A particle in a polyiamond of 22 triangles

·· ·· ·· ▲A ▼B ▲C ·· ··
·· ▼D ▲E ▼F ▲G ▼H ▲I ··
▼J ▲K ▼L ▲M ▼N ▲O ▼P ▲Q
·· ·· ▲R ▼S ▲T ▼U ·· ▼V

These equilateral triangles of side 1 are joined along their common edges. Bound the lowest eigenvalue λ₁ of the continuum −∇² with hard walls. How fast do the bounds converge?

Bounds are rounded outwards (lower ones down, upper ones up), and the tabulated levels μ are rounded down. Gaps and errors come from the printed numbers.

The area is 11√3/2, so Faber–Krahn gives λ₁ ≥ 1.907. Along the three lattice directions, chord lengths ℓ are at most (4, 4, 3) in H, M, N and P; (4, 3, 3) in G, I, L and O; (3, 3, 3) in E and F. Each chord costs at least π²/ℓ², |∇ψ|² is 2/3 of the three squared derivatives' sum, and no triangle, listed or not, has a smaller Σ1/ℓ² than the first, so λ₁ ≥ (2π²/3)(1/16 + 1/16 + 1/9) ≥ 1.553.

Crouzeix–Raviart functions are linear on each triangle and match only at edge midpoints. Their lowest level μ obeys μu = 16u − 4s, where s sums u over the other edges of an edge's two triangles. By Collatz–Wielandt, the largest s/u for any positive u on the 25 inner edges bounds μ from below:

edge | u | s | s/u ≤
AB | 14 | 36 + 13 = 49 | 3.500
AF | 36 | 14 + 50 + 61 = 125 | 3.473
BC | 13 | 14 + 30 = 44 | 3.385
CH | 30 | 13 + 56 + 33 = 102 | 3.400
DE | 29 | 50 + 49 = 99 | 3.414
EF | 50 | 36 + 29 + 49 + 61 = 175 | 3.500
EL | 49 | 29 + 50 + 34 + 58 = 171 | 3.490
FG | 61 | 36 + 50 + 56 + 71 = 213 | 3.492
GH | 56 | 30 + 61 + 71 + 33 = 195 | 3.483
GN | 71 | 61 + 56 + 69 + 62 = 248 | 3.493
HI | 33 | 30 + 56 + 28 = 114 | 3.455
IP | 28 | 33 + 42 + 22 = 97 | 3.465
JK | 10 | 34 | 3.400
KL | 34 | 49 + 10 + 58 = 117 | 3.442
LM | 58 | 49 + 34 + 69 + 50 = 202 | 3.483
MN | 69 | 71 + 58 + 50 + 62 = 241 | 3.493
MS | 50 | 58 + 69 + 22 + 26 = 175 | 3.500
NO | 62 | 71 + 69 + 42 + 35 = 217 | 3.500
OP | 42 | 28 + 62 + 35 + 22 = 147 | 3.500
OU | 35 | 62 + 42 + 18 = 122 | 3.486
PQ | 22 | 28 + 42 + 7 = 77 | 3.500
QV | 7 | 22 | 3.143
RS | 22 | 50 + 26 = 76 | 3.455
ST | 26 | 50 + 22 + 18 = 90 | 3.462
TU | 18 | 35 + 26 = 61 | 3.389

So μ ≥ 16 − 4×7/2 = 2, from AB, EF, MS, NO, OP and PQ. Liu's bound 1/λ₁ ≤ 1/μ + (0.1893h)² allows for what such functions miss on triangles of side h. With h = 1 it gives λ₁ ≥ 1.866. From above, take a continuous piecewise linear ψ with these values on the lattice with h = 1/2, where dots lie on the wall:

                 ·   ·   ·
               ·   5   5   ·
     ·   ·   ·   9  12   9   ·
       ·   4  11  17  16  10   ·
 ·   ·   ·  10  17  20  16   8   ·
   ·   1   4  12  18  17  11   4   ·
     ·   ·   ·  10  13   9   ·   1   ·
           ·   3   6   6   ·   ·   ·
         ·   ·   ·   ·   ·       ·

With Σψ² = 3590 and Σψψ′ = 9091 over neighbouring pairs, λ₁ ≤ 32(10770 − 9091)/(10770 + 9091) ≤ 2.706. On finer meshes, the same two methods give:

h | edges | μ | lower | upper | gap/upper | time
1/2 | 116 | 2.3080 | 2.2612 | 2.6956 | 16% | 10 ms
1/4 | 496 | 2.40246 | 2.3896 | 2.5442 | 6.1% | 30 ms
1/8 | 2048 | 2.439558 | 2.43623 | 2.49427 | 2.3% | 60 ms
1/16 | 8320 | 2.454419 | 2.45357 | 2.47638 | 0.92% | 0.6 s (also bounding λ₂ to λ₅)

Given λ₂ ≥ 5.8 from the last mesh, Lehmann–Goerisch with 2073 quartic functions narrows this to 2.464859 ≤ λ₁ ≤ 2.464947.

Against λ₁ ≈ 2.46490, halving h divides the lower bound's error by 2.71, 2.63 and 2.53 in turn, and the upper bound's by 2.91, 2.70 and 2.56. The widest corners are 300°, where ψ grows as r^(3/5), so the factor should tend to 2^(6/5) = 2.30 rather than 4.